A sum of squares for a compass model on an infinite decorated chain of three sites per cell

Each site has a spin ½ with Pauli matrices X, Y, Z, and a string is a product of these. H is the sum of h over all shifts of the site numbers by multiples of 3. Enclose the ground-state energy per cell, e₀, for
  h = 2Y₁Y₃ + 2Z₂Z₃ + X₂X₄ + 2X₃X₆

Bounds are rounded outwards (lower ones down, upper ones up). Unless stated otherwise, percentages come from the rounded numbers as printed.

Giving each term its own lowest eigenvalue, e₀ ≥ −7. The aim is to write the energy as a constant plus squares A†A, whose means cannot be negative. H is unchanged by shifts. Average the ground state over them, and write ≃ between operators that then have equal means. In A†A, two strings with real coefficients leave a cross term only if they commute, and a relative factor i reverses that. Take
  A₁ = 3 + 5Z₅Z₆ − iY₁Z₃X₆ + iZ₂Y₃X₆ + 2iX₂Z₄Y₆ + 5iY₅Z₆X₇
    A₁†A₁ = 65 + 30Z₅Z₆ + 10Y₁Z₃Z₅Y₆ − 10Z₂Y₃Z₅Y₆ + 20X₂Z₄Z₅X₆ + 50X₅X₇ − 4Y₂Y₃Z₄Z₆ ≃ 65 + 30Z₂Z₃ + 10Y₁Z₃Z₅Y₆ − 10Z₂Y₃Z₅Y₆ + 20X₂Z₄Z₅X₆ + 50X₂X₄ − 4Y₂Y₃Z₄Z₆
  A₂ = 3 + 4Y₄Y₆ + 2Z₅Z₆ − iY₁Z₃X₆ + iZ₂Y₃X₆ − 2iX₂Z₄Y₆
    A₂†A₂ = 35 + 24Y₄Y₆ + 12Z₅Z₆ − 8Y₁Z₃Y₄Z₆ + 8Z₂Y₃Y₄Z₆ + 16X₂X₄ + 4Y₁Z₃Z₅Y₆ − 4Z₂Y₃Z₅Y₆ − 8X₂Z₄Z₅X₆ + 4Y₂Y₃Z₄Z₆ ≃ 35 + 24Y₁Y₃ + 12Z₂Z₃ − 8Y₁Z₃Y₄Z₆ + 8Z₂Y₃Y₄Z₆ + 16X₂X₄ + 4Y₁Z₃Z₅Y₆ − 4Z₂Y₃Z₅Y₆ − 8X₂Z₄Z₅X₆ + 4Y₂Y₃Z₄Z₆
  A₃ = 3X₃ + 3X₆ + iY₁Z₃ − iZ₂Y₃ + iY₄Z₆ − iZ₅Y₆
    A₃†A₃ = 22 + 18X₃X₆ + 6Y₁Y₃ + 6Z₂Z₃ + 6Y₄Y₆ + 6Z₅Z₆ + 2Y₁Z₃Y₄Z₆ − 2Y₁Z₃Z₅Y₆ − 2Z₂Y₃Y₄Z₆ + 2Z₂Y₃Z₅Y₆ ≃ 22 + 18X₃X₆ + 12Y₁Y₃ + 12Z₂Z₃ + 2Y₁Z₃Y₄Z₆ − 2Y₁Z₃Z₅Y₆ − 2Z₂Y₃Y₄Z₆ + 2Z₂Y₃Z₅Y₆
Let W = 2A₁†A₁ + 5A₂†A₂ + 20A₃†A₃, and compare it with the energy term by term:
operator | coefficient in W | in 180h
Y₁Y₃ | 5·24 + 20·12 = 360 | 360
Z₂Z₃ | 2·30 + 5·12 + 20·12 = 360 | 360
X₂X₄ | 2·50 + 5·16 = 180 | 180
X₃X₆ | 20·18 = 360 | 360
Y₁Z₃Z₅Y₆ | 2·10 + 5·4 + 20·(−2) = 0 | 0
Z₂Y₃Z₅Y₆ | 2·(−10) + 5·(−4) + 20·2 = 0 | 0
X₂Z₄Z₅X₆ | 2·20 + 5·(−8) = 0 | 0
Y₂Y₃Z₄Z₆ | 2·(−4) + 5·4 = 12 | 0
Y₁Z₃Y₄Z₆ | 5·(−8) + 20·2 = 0 | 0
Z₂Y₃Y₄Z₆ | 5·8 + 20·(−2) = 0 | 0
1 | 2·65 + 5·35 + 20·22 = 745 | 0
So 180h ≃ W − 745 − 12Y₂Y₃Z₄Z₆. As ⟨W⟩ ≥ 0 and no string's mean exceeds 1 in size, e₀ ≥ (−745 − 12)/180 = −757/180 ≥ −4.2056.

For an upper bound, take these blocks side by side (unnormalized, with Z = 1 on ↑), repeated every six sites:
  |↑↑↑⟩ − 3|↑↑↓⟩ + 2|↑↓↑⟩ − 2|↑↓↓⟩ + 2|↓↑↑⟩ − 2|↓↑↓⟩ + 3|↓↓↑⟩ − |↓↓↓⟩ on sites 1, 2 and 3, with ⟨X₁⟩ = ⟨X₂⟩ = 8/9, ⟨X₃⟩ = −7/9, ⟨Y₁Y₃⟩ = ⟨Z₂Z₃⟩ = −4/9
  |↑↑↑⟩ + 3|↑↑↓⟩ − 2|↑↓↑⟩ − 2|↑↓↓⟩ − 2|↓↑↑⟩ − 2|↓↑↓⟩ + 3|↓↓↑⟩ + |↓↓↓⟩ on sites 4, 5 and 6, with ⟨X₄⟩ = ⟨X₅⟩ = −8/9, ⟨X₆⟩ = 7/9, ⟨Y₄Y₆⟩ = ⟨Z₅Z₆⟩ = −4/9
A term's mean is the product of its parts' means in the blocks. The terms of h and of its shift by 3 give e₀ ≤ [2·(−4/9) + 2·(−4/9) + (8/9)·(−8/9) + 2·(−7/9)·(7/9) + 2·(−4/9) + 2·(−4/9) + (−8/9)·(8/9) + 2·(7/9)·(−7/9)]/2 = −34/9 ≤ −3.7777.

Hence −4.2056 ≤ e₀ ≤ −3.7777, a gap of 11% of the trial energy's depth below the spectrum's mean (at 0). A ring of 12 sites gives −3.927 (uncertified). Of the unrounded lower bound's slack in that ring, in shares rounded to add up, the squares in turn hold 20%, 49%, 18%, and the leftover terms 13%.